A lower bound worked in full for H₂GeNH₂ with Ge–N at 3.1 Å, (3e, 3o)

The model geometry is Cs, with these bond lengths in Å: Ge–N 1.84; N–H1, N–H2 1.01; Ge–H3, Ge–H4 1.55. Angles: H1–N–Ge 118°, H3–Ge–N 105°. Dihedrals: H1–N–Ge–H3 169°, H2–N–Ge–H3 −54°. From there Ge–N is set to 3.1 Å, the pieces moving rigidly. H is the Coulomb Hamiltonian of 3 electrons in the 3 natural orbitals of a ²A′ CASSCF/def2-SVP solution, with 20 inner orbitals (14 a′, 6 a″) kept full.

Orbitals (Cs labels; main atomic weights):
1 (a′): on Ge; Ge 4s 56%, Ge 4p 42%
2 (a′): N 2p
3 (a′): Ge 4p

With E_pq = Σ_σ a†_pσ a_qσ, and leaving out the constant energy of the nuclei and inner orbitals, H = Σ h_pq E_pq + ½ Σ (pq|rs)(E_pq E_rs − δ_qr E_ps). The integrals below, rounded to whole millihartrees (mEh), define this finite model, whose lower bounds say nothing about the continuum. Those not related to them by permutation symmetry are zero.
h₁₁ = −969, h₂₂ = −878, h₃₃ = −724, h₁₂ = −16, h₁₃ = 42, h₂₃ = 11
(11|11) = 426, (22|22) = 668, (33|33) = 427, (11|22) = 185, (11|33) = 401, (22|33) = 195
(12|12) = 6, (13|13) = 92, (23|23) = 5
(11|12) = −22, (11|13) = −5, (11|23) = −11, (12|13) = −8, (12|22) = 40, (12|23) = 4, (12|33) = −18, (13|22) = −36, (13|23) = −8, (13|33) = −6, (22|23) = 37, (23|33) = −12

Enclose its lowest doublet energy E by a trial state and a certificate short enough to check.

Energy bounds are rounded outwards (lower ones down, upper ones up), and floors on eigenvalues and the certificate's constant are rounded down. Gaps come from the printed energies.

The determinant Φ with occupations |210⟩ has E₀ = 2h₁₁ + h₂₂ + (11|11) + 2(11|22) − (12|12) = −2026. These orthogonal functions have its spin:
E₃₁²Φ/2, with coupling to Φ (13|13) = 92, lies −2h₁₁ + 2h₃₃ − (11|11) + (33|33) − 2(11|22) + 2(22|33) + (12|12) − (23|23) = 512 above it
E₂₁E₃₁Φ, with coupling to Φ (12|13) = −8, lies −2h₁₁ + h₂₂ + h₃₃ − (11|11) + (22|22) − 2(11|22) + 2(22|33) + (12|12) − (23|23) = 599 above it
E₃₁E₃₂Φ, with coupling to Φ (13|23) = −8
On Φ and these, H − E₀ has the lower triangle [0; 92, 512; −8, 36, 599; −8, 44, −4, 746]. The coefficients 1, −0.18, 0.02, 0.02 give E ≤ −2026 − 17.2124/1.0332 ≤ −2042.65. Full CI, which is numerically exact, gives E ≤ −2042.833, so the correlation energy E₀ − E is 16.833 mEh.

On 3 electrons, H is a sum over pairs of K = (h + h′)/2 + v, where h and h′ act on the pair's two electrons and v is their repulsion. A doublet has on average 1.5 singlet and 1.5 triplet pairs. Each costs at least K's lowest eigenvalue for its spin (the D condition). The normalized pair 11 has 2×(−969)/2 + 426 = −543.0, and 12 has (−969 − 878)/2 + 185 ± 6. Here are K's blocks, as rounded lower triangles, each with a floor on its eigenvalues that was proved by exact elimination.
Singlet 11, 12, 13, 22, 23, 33: [−543.0; −42.4, −732.5; 22.6, −13.5, −353.5; 6.0, 45.3, 5.7, −210.0; −11.3, −11.0, −34.0, 60.1, −601.0; 92.0, −11.3, 21.2, 5.0, −9.2, −297.0] ≥ −748.4
Triplet 12, 13, 23: [−744.5; 2.5, −537.5; 19.0, −18.0, −611.0] ≥ −747.3
So E ≥ −1.5×748.4 − 1.5×747.3 ≥ −2243.6, a gap of 1193% of the correlation energy.

Holes give the Q condition. The full shell has the Fock elements F₁₁ = −969 + 426 + 2×185 − 6 + 2×401 − 92 = 531, F₂₂ = −878 + 668 + 2×185 − 6 + 2×195 − 5 = 539, F₃₃ = −724 + 427 + 2×401 − 92 + 2×195 − 5 = 798, F₁₂ = −26, F₁₃ = −45 and F₂₃ = 22, and the energy tr(h + F) = −703. Its 3 holes have −F for h and the same repulsion, and form 1.5 singlet and 1.5 triplet pairs.
Singlet 11, 12, 13, 22, 23, 33: [−105.0; −12.7, −344.0; 24.7, −30.0, −171.5; 6.0, 75.0, 5.7, 129.0; −11.3, −9.5, −13.0, 36.8, −468.5; 92.0, −11.3, 23.3, 5.0, −32.5, −371.0] ≥ −483.8
Triplet 12, 13, 23: [−356.0; −14.0, −355.5; 17.5, 3.0, −478.5] ≥ −481.2
So E ≥ −703 − 1.5×483.8 − 1.5×481.2 = −2150.5, a gap of 640%.

Subtracting squares first does better. Let γ_pq = ⟨E_pq⟩ and Γ_pq,rs = Σ_στ ⟨a†_pσ a†_qτ a_sτ a_rσ⟩ = Γ_qp,sr = Γ_rs,pq in a real state, so that ⟨H⟩ = Σ h_pq γ_pq + ½ Σ (pr|qs) Γ_pq,rs. ‖B‖² is ⟨B†B⟩ summed over any spin components, P†_pq = a†_p↑a†_q↓ + a†_q↑a†_p↓ (one term if p = q), and σ_pq = a†_p σ a_q with Pauli's matrices.
s₁ = ‖P†₂₂ + 0.12P†₁₂‖² = 1.0288 − 0.0144γ₁₁ − 1.0144γ₂₂ − 0.24γ₁₂ + 0.0144Γ₁₂,₁₂ + 0.0144Γ₁₂,₂₁ + 0.5Γ₂₂,₂₂ + 0.24Γ₁₂,₂₂
s₂ = ‖P†₁₁ + 0.39P†₁₃ + 0.19P†₃₃ − 0.15P†₁₂‖² = 1.3853 − 1.1746γ₁₁ − 0.0225γ₂₂ − 0.1882γ₃₃ + 0.3γ₁₂ − 0.9282γ₁₃ + 0.117γ₂₃ + 0.5Γ₁₁,₁₁ + 0.0225Γ₁₂,₁₂ + 0.0225Γ₁₂,₂₁ + 0.1521Γ₁₃,₁₃ + 0.1521Γ₁₃,₃₁ + 0.01805Γ₃₃,₃₃ − 0.3Γ₁₁,₁₂ + 0.78Γ₁₁,₁₃ + 0.19Γ₁₁,₃₃ − 0.117Γ₁₂,₁₃ − 0.117Γ₁₂,₃₁ − 0.057Γ₁₂,₃₃ + 0.1482Γ₁₃,₃₃
s₃ = ‖P†₁₃ − 0.37P†₁₁ − 0.06P†₃₃ + 0.01P†₁₂‖² = 2.1407 − 1.137γ₁₁ − 0.0001γ₂₂ − 1.0036γ₃₃ + 0.0074γ₁₂ + 0.86γ₁₃ − 0.02γ₂₃ + 0.06845Γ₁₁,₁₁ + 0.0001Γ₁₂,₁₂ + 0.0001Γ₁₂,₂₁ + Γ₁₃,₁₃ + Γ₁₃,₃₁ + 0.0018Γ₃₃,₃₃ − 0.0074Γ₁₁,₁₂ − 0.74Γ₁₁,₁₃ + 0.0222Γ₁₁,₃₃ + 0.02Γ₁₂,₁₃ + 0.02Γ₁₂,₃₁ − 0.0012Γ₁₂,₃₃ − 0.12Γ₁₃,₃₃
s₄ = ‖σ₁₃ − 0.18σ₃₁ + 0.05σ₂₁ − 0.03σ₂₂‖² = 0.1047γ₁₁ + 0.0027γ₂₂ + 3γ₃₃ − 0.009γ₁₂ − 0.005Γ₁₂,₁₂ − 0.0025Γ₁₂,₂₁ − 2.0648Γ₁₃,₁₃ − 1.0324Γ₁₃,₃₁ − 0.0027Γ₂₂,₂₂ − 0.3Γ₁₁,₂₃ + 1.08Γ₁₁,₃₃ + 0.036Γ₁₂,₁₃ + 0.009Γ₁₂,₂₂ + 0.0984Γ₁₂,₂₃ + 0.018Γ₁₂,₃₁ + 0.0492Γ₁₂,₃₂

In ⟨H⟩ − 338.4s₁ − 116.1s₂ − 44.5s₃ − 46.2s₄, these coefficients change:
constant: −1.0288×338.4 − 1.3853×116.1 − 2.1407×44.5 ≥ −604.25
γ₁₁: −969 + 0.0144×338.4 + 1.1746×116.1 + 1.137×44.5 − 0.1047×46.2 ≈ −782
γ₂₂: −878 + 1.0144×338.4 + 0.0225×116.1 + 0.0001×44.5 − 0.0027×46.2 ≈ −532.24
γ₃₃: −724 + 0.1882×116.1 + 1.0036×44.5 − 3×46.2 ≈ −796.09
γ₁₂: −32 + 0.24×338.4 − 0.3×116.1 − 0.0074×44.5 + 0.009×46.2 ≈ 14.47
γ₁₃: 84 + 0.9282×116.1 − 0.86×44.5 ≈ 153.49
γ₂₃: 22 − 0.117×116.1 + 0.02×44.5 ≈ 9.31
Γ₁₁,₁₁: 213 − 0.5×116.1 − 0.06845×44.5 ≈ 151.9
Γ₁₂,₁₂: 185 − 0.0144×338.4 − 0.0225×116.1 − 0.0001×44.5 + 0.005×46.2 ≈ 177.74
Γ₁₂,₂₁: 6 − 0.0144×338.4 − 0.0225×116.1 − 0.0001×44.5 + 0.0025×46.2 ≈ −1.37
Γ₁₃,₁₃: 401 − 0.1521×116.1 − 44.5 + 2.0648×46.2 ≈ 434.23
Γ₁₃,₃₁: 92 − 0.1521×116.1 − 44.5 + 1.0324×46.2 ≈ 77.54
Γ₂₂,₂₂: 334 − 0.5×338.4 + 0.0027×46.2 ≈ 164.92
Γ₃₃,₃₃: 213.5 − 0.01805×116.1 − 0.0018×44.5 ≈ 211.32
Γ₁₁,₁₂: −44 + 0.3×116.1 + 0.0074×44.5 ≈ −8.84
Γ₁₁,₁₃: −10 − 0.78×116.1 + 0.74×44.5 ≈ −67.63
Γ₁₁,₂₃: −16 + 0.3×46.2 = −2.14
Γ₁₁,₃₃: 92 − 0.19×116.1 − 0.0222×44.5 − 1.08×46.2 ≈ 19.06
Γ₁₂,₁₃: −22 + 0.117×116.1 − 0.02×44.5 − 0.036×46.2 ≈ −10.97
Γ₁₂,₂₂: 80 − 0.24×338.4 − 0.009×46.2 ≈ −1.63
Γ₁₂,₂₃: 8 − 0.0984×46.2 ≈ 3.45
Γ₁₂,₃₁: −16 + 0.117×116.1 − 0.02×44.5 − 0.018×46.2 ≈ −4.14
Γ₁₂,₃₂: −72 − 0.0492×46.2 ≈ −74.27
Γ₁₂,₃₃: −16 + 0.057×116.1 + 0.0012×44.5 ≈ −9.33
Γ₁₃,₃₃: −12 − 0.1482×116.1 + 0.12×44.5 ≈ −23.87
Sharing each, unrounded, among its equal moments gives new integrals, and a new K.
Singlet 11, 12, 13, 22, 23, 33: [−478.19; −1.13, −480.75; 6.45, −5.23, −277.27; 6.00, 3.96, 5.66, −202.39; −1.51, 2.96, −22.38, 55.62, −464.16; 19.06, −6.60, 37.39, 5.00, −13.68, −373.44] ≥ −481.66
Triplet 12, 13, 23: [−478.00; −1.09, −432.35; 0.49, −6.38, −474.16] ≥ −478.07
So E ≥ −604.25 − 1.5×481.66 − 1.5×478.07 ≥ −2043.85, a gap of 6.0%, and with the short trial state −2043.85 ≤ E ≤ −2042.65.

What each square buys, with the weights optimized afresh each time:
square | E ≥ with those up to it | E ≥ with all but it
s₁ | −2075.7 | −2188.4
s₂ | −2058.8 | −2069.9
s₃ | −2050.0 | −2050.1
s₄ | −2043.8 | −2050.0

A semidefinite program over all squares of aa, a†a† and a†a (DQG) certifies −2042.878 (a gap of 0.27%, in 0.01 s). Adding T1 and T2′, the sums of two squares of cubic operators whose three-electron terms cancel, gives −2042.834 (exact but for rounding).